Classical Heisenberg spins on the fcc lattice, with J₁, J₃, J₄ and J₅

The infinite fcc lattice consists of the integer points (x, y, z) with x + y + z even, with metric R² = x² + y² + z². Each site has a classical unit vector S in three dimensions, and H = Σ J Sᵢ·Sⱼ, counting each pair once, with couplings labelled by symmetry class.

class | R² | example | pairs per site
1 | 2 | (0,0,0) to (1,1,0) | 6
3 | 6 | (0,0,0) to (2,1,1) | 12
4 | 8 | (0,0,0) to (2,2,0) | 6
5 | 10 | (0,0,0) to (3,1,0) | 12

Bound the ground-state energy per site, E₀, for (J₁, J₃, J₄, J₅) = (4, −1, −1, −1), (8, 1, 1, 1), (8, 2, 1, 1) and (3, −1, 2, −2).

Decimal bounds are rounded outwards (lower ones down, upper ones up). The field that saturates the spins is rounded up, and gaps come from the printed bounds.

The Luttinger–Tisza method relaxes |S| = 1 on every site to ⟨|S|²⟩ = 1 on average. The energy is then a quadratic form in Fourier modes, so E₀ ≥ min λ(k), where λ is Λ = ½ Σ J e^(ik·r), summed over the separations r. Here k·r = ux + vy + wz.
Λ = 2J₁(cos u cos v + cos u cos w + cos v cos w) + 4J₃(cos 2u cos v cos w + cos u cos 2v cos w + cos u cos v cos 2w) + 2J₄(cos 2u cos 2v + cos 2u cos 2w + cos 2v cos 2w) + 2J₅(cos 3u cos v + cos 3u cos w + cos u cos 3v + cos u cos 3w + cos 3v cos w + cos v cos 3w)

Symmetric points of the zone give:
k₁ = (0°, 0°, 0°): 6J₁ + 12J₃ + 6J₄ + 12J₅
k₂ = (180°, 0°, 0°): 6J₄ − 2J₁ − 4J₃ − 4J₅
k₃ = (180°, 90°, 0°): 4J₃ − 2J₁ − 2J₄ − 4J₅
k₄ = (90°, 90°, 90°): 6J₄

For (4, −1, −1, −1), in terms of each class's mean C = ⟨Sᵢ·Sⱼ⟩, the energy per site is E = 24C₁ − 12C₃ − 6C₄ − 12C₅ ≥ −54. A squared sum of the spins a, b, c, … of a cluster is never negative, and averaging it over the cluster's symmetry images constrains these means. Brackets give the classes of its pairs. Elaborate squares can do better than simple ones, but are listed only where they match the best bound from λ.
On the 5-site cluster a (1,−1,0), b (2,0,0), c (−1,1,0), d (0,2,0), e (1,0,1) [ab, ae, be, cd in class 1; ce, de in 3; ac, bd in 4; ad, bc in 5], L₁ = ⟨|a + b − c − d + e|²⟩ = 5 + 8C₁ − 4C₃ − 4C₄ − 4C₅ ≥ 0.
On the 6-site cluster a (−2,0,0), b (0,0,0), c (1,1,0), d (0,−1,1), e (1,0,1), f (0,1,1) [bc, bd, be, bf, ce, cf, de, ef in 1; ab, df in a further class 2, with R² = 4; ad, af, cd in 3; ac, ae in 5], ⟨|b + c + d + e + f − a|²⟩ = 6 + 16C₁ − 2C₃ − 4C₅, so L₂ = 3 + 8C₁ − C₃ − 2C₅ ≥ 0.
On the octahedron a (1,0,−1), b (0,1,−1), c (0,0,0), d (2,2,0), e (2,1,1), f (1,2,1) [ab, ac, bc, de, df, ef in 1; ad, ae, bd, bf, ce, cf in 3; af, be, cd in 4], ⟨|a + b + c − d − e − f|²⟩ = 6 + 12C₁ − 12C₃ − 6C₄, so L₃ = 1 + 2C₁ − 2C₃ − C₄ ≥ 0.
On the tetrahedron a (0,0,0), b (3,1,0), c (3,0,1), d (0,1,1) [ad, bc in 1; ab, ac, bd, cd in 5], ⟨|a − b − c + d|²⟩ = 4 + 4C₁ − 8C₅, so L₄ = 1 + C₁ − 2C₅ ≥ 0. So E + 177/13 = (3/13)L₁ + (12/13)L₂ + (66/13)L₃ + (60/13)L₄ ≥ 0.
In floating point, λ = −6, −6, −6, −6 at the symmetric points. The least found is −8.1534, at k = (145.2°, 61.2°, 61.2°). A grid of N steps along each reciprocal period misses at most B(2π/N)²/8, where B sums bounds on Λ's second derivatives in those phases. With B = 216, the grids N = 8, 64, 8192 (refined only where needed, in interval arithmetic) have the least λ = −8, −8.1448, −8.1534, and so prove E₀ ≥ −24.7, −8.41, −8.1535, in 5 s.
Coplanar spins at azimuth k·r on the site at r, with k = (145.2°, 61.2°, 61.2°), all at polar angle 90° (as whenever none is given), have C = (−0.186366, 0.168279, −0.028813, 0.152844) and E ≤ −8.1533. So −8.1535 ≤ E₀ ≤ −8.1533. Relative to the size of the upper bound, the gaps were 562% (bonds), 67% (squares) and 0.0025% (Luttinger–Tisza, all from the grid and rounding). The lower bound used only ⟨|S|²⟩ = 1, so it holds for every mode. The uniform mode has eigenvalue −6, so at magnetization M, E ≥ −8.1535 + 2.1535M², and a field h ≥ 4.31, which adds −hM, saturates the spins.

For (8, 1, 1, 1), E = 48C₁ + 12C₃ + 6C₄ + 12C₅ ≥ −78.
On the sites of L₄, ⟨|a + b + c + d|²⟩ = 4 + 4C₁ + 8C₅, so L₅ = 1 + C₁ + 2C₅ ≥ 0.
On the centred hexagon a (0,1,−1), b (1,2,−1), c (0,0,0), d (1,1,0), e (2,2,0), f (1,0,1), g (2,1,1) [ab, ac, ad, bd, be, cd, cf, de, df, dg, eg, fg in 1; ae, af, bc, bg, cg, ef in 3; ag, bf, ce in 4], ⟨|a + b + c + 2d + e + f + g|²⟩ = 10 + 36C₁ + 12C₃ + 6C₄, so L₆ = 5 + 18C₁ + 6C₃ + 3C₄ ≥ 0. So E + 18 = (3/4)L₃ + 6L₅ + (9/4)L₆ ≥ 0.
Here λ = 78, −18, −18, 6 at the symmetric points. The least found is −18, at k₂ and k₃.
Collinear spins with k = (180°, 0°, 0°) have C = (−1/3, −1/3, 1, −1/3) and E = −18. So E₀ = −18. The gaps were 333% (bonds) and 0 (squares).

For (8, 2, 1, 1), E = 48C₁ + 24C₃ + 6C₄ + 12C₅ ≥ −90.
On the tetrahedron a (0,0,0), b (1,1,0), c (0,−1,1), d (3,0,1) [ab, ac in 1; bc, bd in 3; ad, cd in 5], ⟨|a + b + c + d|²⟩ = 4 + 4C₁ + 4C₃ + 4C₅, so L₇ = 1 + C₁ + C₃ + C₅ ≥ 0. So E + 22 = 2L₆ + 12L₇ ≥ 0.
Here λ = 90, −22, −14, 6 at the symmetric points. The least found is −22, at k₂.
Collinear spins with k = (180°, 0°, 0°) have C = (−1/3, −1/3, 1, −1/3) and E = −22. So E₀ = −22. The gaps were 309% (bonds) and 0 (squares).

For (3, −1, 2, −2), E = 18C₁ − 12C₃ + 12C₄ − 24C₅ ≥ −66.
On a (0,1,−1), b (0,0,0), c (2,0,0), d (3,1,0), e (0,1,1) [ab, be, cd in 1; ae, bc in 2; ac, ce in 3; ad, bd, de in 5], L₈ = ⟨|a + b − c − d + e|²⟩ = 5 + 6C₁ − 4C₃ − 6C₅ ≥ 0.
On the tetrahedron a (0,−2,0), b (−2,0,0), c (1,1,0), d (0,0,2) [cd in 3; ab, ad, bd in 4; ac, bc in 5], ⟨|a + b − c + d|²⟩ = 4 − 2C₃ + 6C₄ − 4C₅, so L₉ = 2 − C₃ + 3C₄ − 2C₅ ≥ 0.
On the tetrahedron a (0,0,0), b (3,1,0), c (1,3,0), d (1,0,1) [ad in 1; bd in 3; bc in 4; ab, ac, cd in 5], ⟨|a − b − c + d|²⟩ = 4 + 2C₁ − 2C₃ + 2C₄ − 6C₅, so L₁₀ = 2 + C₁ − C₃ + C₄ − 3C₅ ≥ 0. So E + 1089/52 = (12/13)L₂ + (69/52)L₈ + (81/26)L₉ + (69/26)L₁₀ ≥ 0.
Here λ = −6, 18, −6, 12 at the symmetric points. The least found is −11.6324, at k = (117.6°, 105.8°, 0°). With B = 333, the grids N = 8, 64, 8192 have the least λ = −11.0711, −11.6226, −11.6324, and so prove E₀ ≥ −36.8, −12.03, −11.6325, in 5 s.
Coplanar spins with k = (180°, 74.2°, 62.4°) have C = (−0.20314, 0.22538, −0.31212, 0.06358) and E ≤ −11.6324. So −11.6325 ≤ E₀ ≤ −11.6324. The gaps were 467% (bonds), 80% (squares) and 0.00086% (Luttinger–Tisza, all from the grid and rounding).